CH₃ torsion in 2-methylaniline: the A–E splitting

The CH₃ group of 2-methylaniline (SMILES Cc1ccccc1N) turns about its C–C bond. In cm⁻¹, on 2π-periodic functions,

H = −5.4 d²/dφ² + V, V = 742(1 − cos 3φ)/2 − 99(1 − cos 6φ)/2.

V was fitted to MP2/def2-TZVP energies along a relaxed scan, and F = 5.4 comes from the reduced moment of inertia; the rounded numbers define H.

H mixes the waves exp(imφ) only within a class of m modulo 3. Let E_A and E_E be the lowest levels for m ≡ 0 and m ≡ 1, and bound δ = E_E − E_A. All claims are about this model, not about experiment.

Bounds, including derived ones, are rounded outwards (lower ones down, upper ones up). Widths, ratios and the difference of two Ritz values come from the printed numbers.

With c = cos 3φ, V = 272 − 371c + 99c² ≥ 0. The positive function exp(bc) has local energy Hψ/ψ = V + 48.6(bc − b²(1 − c²)). At b = 1.3 that is 189.866 − 307.82c + 181.134c², least at c = 0.850, so by Barta's inequality both levels are at least 59.0.

In plane waves the diagonal is 5.4m² + 321.5, and m is coupled to m ± 3 by −185.5 and to m ± 6 by 24.75. For E_E keep the 5 waves m = −5, −2, 1, 4, 7, whose diagonal entries are 456.5, 343.1, 326.9, 407.9, 586.1. The lowest eigenvector of this block is about (0.238, 0.583, 0.668, 0.383, 0.106), and gives E_E ≤ 71.21.

Since V ≥ 0 and E_E ≤ 71.3, on the omitted waves H − E_E is at least the diagonal matrix 5.4m² − 71.3, which is 274.3 at m = −8, 468.7 at m = 10, 582.1 at m = −11 and 841.3 at m = 13, and larger beyond. Eliminating them (a Schur complement) therefore takes at most Σₘ H_am H_mb/(5.4m² − 71.3) from the block, as a matrix in a and b. The corners lose 185.5²/274.3 + 24.75²/582.1 = 126.50 at m = −5 and 185.5²/468.7 + 24.75²/841.3 = 74.144 at m = 7; the off-diagonal entries beside them lose −16.7 and −9.80, and the diagonal loses 2.23 at m = −2 and 1.31 at m = 4. With 66.02 subtracted from its diagonal, the lowered block has the positive pivots 264.0, 167.0, 86.12, 38.35, 0.67. So E_E ≥ 66.02.

Keeping more waves of least |m| in each class gives:

waves | E_A | E_E | δ | width/final δ | time
1 | ≤ 321.5 | ≤ 327.0 | no bound | – | 2 ms
3 | [−56, 94] | [−568, 97] | [−662, 153] | 1300000 | 8 ms
5 | [68.00, 70.42] | [66.02, 71.21] | [−4.4, 3.3] | 12000 | 20 ms
7 | [69.2978, 69.3033] | [69.285, 69.323] | [−0.019, 0.026] | 71 | 30 ms
9 | [69.29977, 69.30028] | [69.30042, 69.30087] | [0.00014, 0.00110] | 1.5 | 40 ms
11 | [69.299880, 69.299892] | [69.300512, 69.300542] | [0.000620, 0.000662] | 0.066 | 60 ms
13 | [69.2998823201, 69.2998823211] | [69.300517650, 69.300517703] | [0.000635328, 0.000635383] | 8.7×10⁻⁵ | 80 ms

With 1 wave the omitted floor, 48.6 at |m| = 3, is not above the rounded upper bound 321.5, so E_A has no Schur bound. Barta's bound misses E_A by 10, or 16000 times δ, and the Schur bound overtakes it with 5 waves. The two levels' brackets separate with 9 waves. The difference of two Ritz values is no bound: with 7 waves it is 0.020. For 2-methylaniline the splitting is 19.046 to 19.049 MHz, 0.000118 of the free rotor's value 5.4 cm⁻¹.

Changing one thing at a time:

change | waves | E_A | δ | lower end/0.000635328
CD₃ (F = 2.75) | 19 | [48.843, 48.844] | [1.801×10⁻⁶, 1.802×10⁻⁶] | 0.00283
CT₃ (F = 1.87) | 21 | [40.008, 40.009] | [2.399×10⁻⁸, 2.400×10⁻⁸] | 3.78×10⁻⁵
cos 6φ term dropped | 15 | [91.803, 91.804] | [0.000275896, 0.000275904] | 0.434
coefficient 742 lowered to 630 | 13 | [60.101, 60.102] | [0.001955, 0.001956] | 3.08
coefficient 742 raised to 850 | 15 | [77.337, 77.338] | [0.0002299, 0.0002300] | 0.362

Without the term in cos 6φ H is Mathieu's operator with q = 742/48.6 ≈ 15.2675. The deep-well formula 291.6·√(2/π)·q^(3/4)·exp(−4√q) gives 0.0002929, which is 1.06 times the certified 0.000275896.

Gaps and ratios use the printed bounds unless stated. Intermediate decimals and uncertified values are each rounded from full precision. The final splitting is the row with 13 waves.